Diffusion coefficient of a generalized exclusion process with up to 2 particles a site

Each site of an infinite chain holds 0 to 2 particles. Strings of adjacent sites change at these rates:
10 ⇌ 01: 4 both ways
11 ⇌ 02: 1/2 forward, 1 back
20 ⇌ 11: 1 forward, 1/2 back
21 ⇌ 12: 1 both ways
In equilibrium the sites are independent, and 0, 1, 2 have probabilities 2/5, 2/5, 1/5. Particles are conserved, so there is no gap: if nothing else is conserved, hydrodynamics predicts that a wave of small wave number k relaxes at the rate Dk². Bound the Green–Kubo coefficient D.

Bounds are rounded outwards (lower ones down, upper ones up). Percentages come from the printed bounds, and the one after “at least” is rounded down.

The density is 4/5, and the particle number's variance per site is χ = 14/25. By the Varadhan–Spohn formula, Dχ is the infimum of ΣPc(d + δG)². The sum is over the forward moves, of probability P, rate c and particle displacement d, and δG is the change in any weighted count G of local patterns. G = 0 gives Dχ ≤ (4/25)(4) + (4/25)(1/2) + (2/25) + (2/25) = 22/25, so D ≤ 11/7.

Upper bounds. Let N count a pattern, with * for any site. Scaling one count optimally removes b²/A, where b = ΣPc·d·δG and A = ΣPc·δG². For G = N(12) − N(21), the flux Pc splits by (d, δG) as (1, −1): 48/625, (1, 0): 318/625, (1, 1): 32/125, (1, 2): 24/625. The distinct gains from a pattern of up to 3 sites that contains no 0, alone or less its mirror image:
G | b | A | D ≤
N(12) | 16/125 | 28/125 | 1.441
N(112) | 32/625 | 388/3125 | 1.534
N(122) | 16/625 | 172/3125 | 1.551
N(12) − N(21) | 32/125 | 304/625 | 1.331
N(112) − N(211) | 64/625 | 0.2161 | 1.485
N(122) − N(221) | 32/625 | 0.09114 | 1.521
Together, N(12) − N(21) and N(1*2) − N(2*1) have A = [[304,−136], [−136,384]]/625 and b = (32/125, 0). The weights −A⁻¹b = (−192/307, −68/307) remove b·A⁻¹b, and give D ≤ 1.286.

Lower bounds. Take other reversible rates a, of either sign, on the same moves, such that forward minus backward rates in a window equal h(window less its last site) − h(window less its first). Then ΣPa·δG = 0 for every G, and Cauchy–Schwarz gives Dχ ≥ (ΣPad)²/Σ(Pa²/c).
With each rule padded to 2 sites, take a = 11 for 10→01, 5 for 11→02, 10 for 20→11, −1 for 21→12. Then h = 11[1] + 10[2], where brackets test a pattern. So Dχ ≥ (82/25)²/(523/25), and D ≥ 0.9183.
With each rule padded to 4 sites, take a = 16 for 0100→0010, 17 for 0101→0011, 12 for 0102→0012, 17 for 1100→1010, 18 for 1101→1011, 13 for 1102→1012, 12 for 2100→2010, 13 for 2101→2011, 8 for 2102→2012, 4 for 0110→0020, 6 for 0111→0021, 7 for 0112→0022, 2 for 1110→1020, 4 for 1111→1021, 5 for 1112→1022, 2 for 2111→2021, 3 for 2112→2022, 8 for 0200→0110, 4 for 0201→0111, 12 for 1200→1110, 8 for 1201→1111, 4 for 1202→1112, 14 for 2200→2110, 10 for 2201→2111, 6 for 2202→2112, 2 for 0211→0121, 2 for 0212→0122, 2 for 1210→1120, 4 for 1211→1121, 4 for 1212→1122, 2 for 2210→2120, 4 for 2211→2121, 4 for 2212→2122, and otherwise 0. Then h = 16[*1*] + [*11] − 4[*12] + 8[*2*] + 4[*21] + 6[*22] − [1*1] + 4[1*2] + [11*] − 4[111] − 7[112] + 4[12*] − [121] − 8[122] + 4[2*1] + 8[2*2] − 4[21*] − 7[211] − 6[212] + 6[22*] − 8[221] − 14[222]. So Dχ ≥ (96/25)²/(2716/125), and D ≥ 1.211.

Optimizing over all patterns, or all such rates, within a window:
sites | independent choices of a | D ≥ | D ≤ | seconds
2 | 2 | 0.9183 | 1.331 | 0.01
3 | 2 | 0.9183 | 1.282 | 0.01
4 | 8 | 1.213 | 1.273 | 0.2
5 | 16 | 1.226 | 1.270 | 0.9
6 | 54 | 1.257 | – | 0.6

So 1.257 ≤ D ≤ 1.270, a width of 1.0% of the upper bound. The uncorrelated estimate G = 0 is too high by at least 23%. With the same rates at other densities (a on 5 sites, G on 4):
density | bound from G = 0 | D ≥ | D ≤
20/181 | 3.352 | 3.316 | 3.324
8/25 | 2.549 | 2.376 | 2.410
24/17 | 1.000 | 0.7929 | 0.8051
180/101 | 0.8992 | 0.8486 | 0.8502